Be³⁺ in an anisotropic trap, m = 2: finding a lower bound with a short, complete proof

An electron moves at distance r from a charge 4 fixed at the origin, and at distance ρ from the z axis. A harmonic trap centred on the origin has frequency 0.2 along z and 0.8 across. E is the lowest level with angular momentum 2 about the z axis. In atomic units
  H = −∇²/2 + V, with V = −4/r + 8ρ²/25 + z²/50.
A large variational calculation gives a computed E, which guides the searches but is not used in the proofs. The task is to prove a lower bound without a basis set, and to find an upper bound.

The configurations are 0 ≤ ρ ≤ r, and V = −4/r + r²/50 + 3ρ²/10. The lowest state is unique and has no nodes beyond those that its symmetry forces, so it is χ times a function of r and ρ, where χ = (x + iy)². As ∇²χ = 0, ∇²(χf) = χΔf, where Δf = ∇²f + 2∇χ·∇f/χ. Then
  |∇r|² = 1, |∇ρ|² = 1, ∇r·∇ρ = ρ/r, Δr = 6/r, Δρ = 5/ρ.

The local energy of φ = χ exp(−S) is
  W = Hφ/φ = V + ΔS/2 − |∇S|²/2.
For any state ψ of this form, integration by parts gives ⟨ψ|H − W|ψ⟩ = ∫|∇ψ − ψ∇φ/φ|²/2 ≥ 0, so E ≥ inf W (Barta's inequality). Here S must be finite inside the region. It may have cusps, but no kink across a surface, which would add a delta function to W. To be checked by hand, the proof must be short, so allow at most 25 terms in the numerator of W minus a constant, as one fraction in r and ρ. Limits are for ε → 0⁺. Proved bounds are rounded outwards.

A beam search adds simple terms to S one at a time, within that limit, with constants sized from the variational calculation. At each step it keeps up to three forms of S, judged by their gap to the computed E and the length of the numerator, and in all it tries about 180. The steps below retrace the start of the winning form, and show in hindsight that all but the last fall short of the final bound. Each new term is compared with others that are picked afterwards, from those that do clearly worse, or from the best few of those that are too long for the search.

Start with S = αr, for which
  W = (3α − 4)/r − α²/2 + r²/50 + 3ρ²/10.
A search over simple configurations finds a few that bound inf W from above.
  At r = 2, ρ = 1 (at 30° to the axis), W is W₁ = −α²/2 + 3α/2 − 81/50.
  At r = 1, ρ = 0 (along the axis), W is W₂ = −α²/2 + 3α − 199/50.
So inf W ≤ 11W₁/12 + W₂/12 = −α²/2 + 13α/8 − 109/60 = −953/1920 − (8α − 13)²/128. Whatever the coefficients, that is at most −0.49.

Some candidates for a term βf, with all the coefficients optimized (computed):
  f | terms in the numerator | best β | inf W
  ρ²/(5 + ρ²) | 16 | 1.1 | −0.08
  ρ² | 5 | 0.15 | 0.05
  (r² − ρ²)²/r² | 12 | −0.10 | −0.21
  ρ³/(1 + r)² | 32 | no gain (meaning under about 1% of what is left to gain)
Another candidate within the limit, rρ²/(1 + r), does better at this step. But the winning form has f = ρ², for which Δf = 12, so that S = αr + βρ².
The winning form has three more terms, ρ²/(3 + r), r² and ρ²/r, which raise inf W to about 0.1984 (computed). But no short proof is found beyond this step, so stop here.
This step's optimum has α ≈ 1.59 and β ≈ 0.147. To leave room to round the coefficients, aim for E ≥ 0.04. The best bound proved along the way is E ≥ 0.13, with S = 3r/2 + 7ρ²/20 − 9ρ²/(10(3 + r)), but its proof is not short enough to check by hand.

Round the coefficients to fractions one at a time, optimizing the rest again. Repeat with larger denominators, and keep the shortest proof found. With S = 3r/2 + ρ²/5,
  ∂S/∂r = 3/2
  ∂S/∂ρ = 2ρ/5
  ΔS = 9/r + 12/5
Multiply W − 0.04 by D = 200r, which is positive, one part at a time:
  D(V − 0.04) = −800 − 8r + 4r³ + 60rρ²
  DΔS/2 = 900 + 240r
  D|∇S|²/2 = 225r + 120ρ² + 16rρ²
  N = D(W − 0.04) = 100 + 7r − 120ρ² + 4r³ + 44rρ²
Put r = ρ + v, with ρ ≥ 0 and v ≥ 0. Then
  N = 100 + 7ρ + 7v − 120ρ² + 48ρ³ + 56ρ²v + 12ρv² + 4v³ = 2(2 + ρ)(5 − 3ρ)² + 6ρ(8 − 5ρ)²/5 + ρ/5 + 7v + 56ρ²v + 12ρv² + 4v³
In the final forms, every term is a product of squares and of factors that are nonnegative in the allowed ranges, so W ≥ 0.04 everywhere, and E ≥ 0.04.

For an upper bound, try ψ = χP exp(−S), with S = αr and P a polynomial. With the parameters optimized (computed), a constant polynomial gives 0.284.
For one more term in it, eight candidates are tried. The best, and a few of those that do clearly worse, would give:
  ρ²: 0.234
  r²: 0.226
  ρ⁴: 0.252
Keep r².
The other seven are tried for the next term, and are listed in the same way:
  r⁴: 0.224
  rρ²: 0.208
  r³: 0.224
  r: 0.226
Keep rρ².

Take S = 11r/4 and P = 2 + 4r² − rρ². By the variational principle E ≤ ⟨WP² + |∇P|²/2⟩/⟨P²⟩, where ⟨X⟩ is the mean of X with weight |χ|² exp(−2S). Here
  W = V + ΔS/2 − |∇S|²/2 = 17/(4r) − 121/32 + r²/50 + 3ρ²/10
  P² = 4 + 16r² − 4rρ² + 16r⁴ − 8r³ρ² + r²ρ⁴
  |∇P|²/2 = 32r² − 24rρ² + 2r²ρ² + 5ρ⁴/2
Averaged over directions with weight |χ|², ρ² → 6r²/7, ρ⁴ → 16r⁴/21 and ρ⁶ → 160r⁶/231. The radial integral has the weight r⁶, with r from 0 to ∞. Every integrand is then a polynomial times an exponential, and ∫rⁿ exp(−kr) = n!/kⁿ⁺¹.
With the exact means, ⟨P²⟩ ≈ 54.13 and ⟨WP² + |∇P|²/2⟩ ≈ 11.27, which proves E ≤ 0.209.

Together, 0.04 ≤ E ≤ 0.209, a window of 0.169.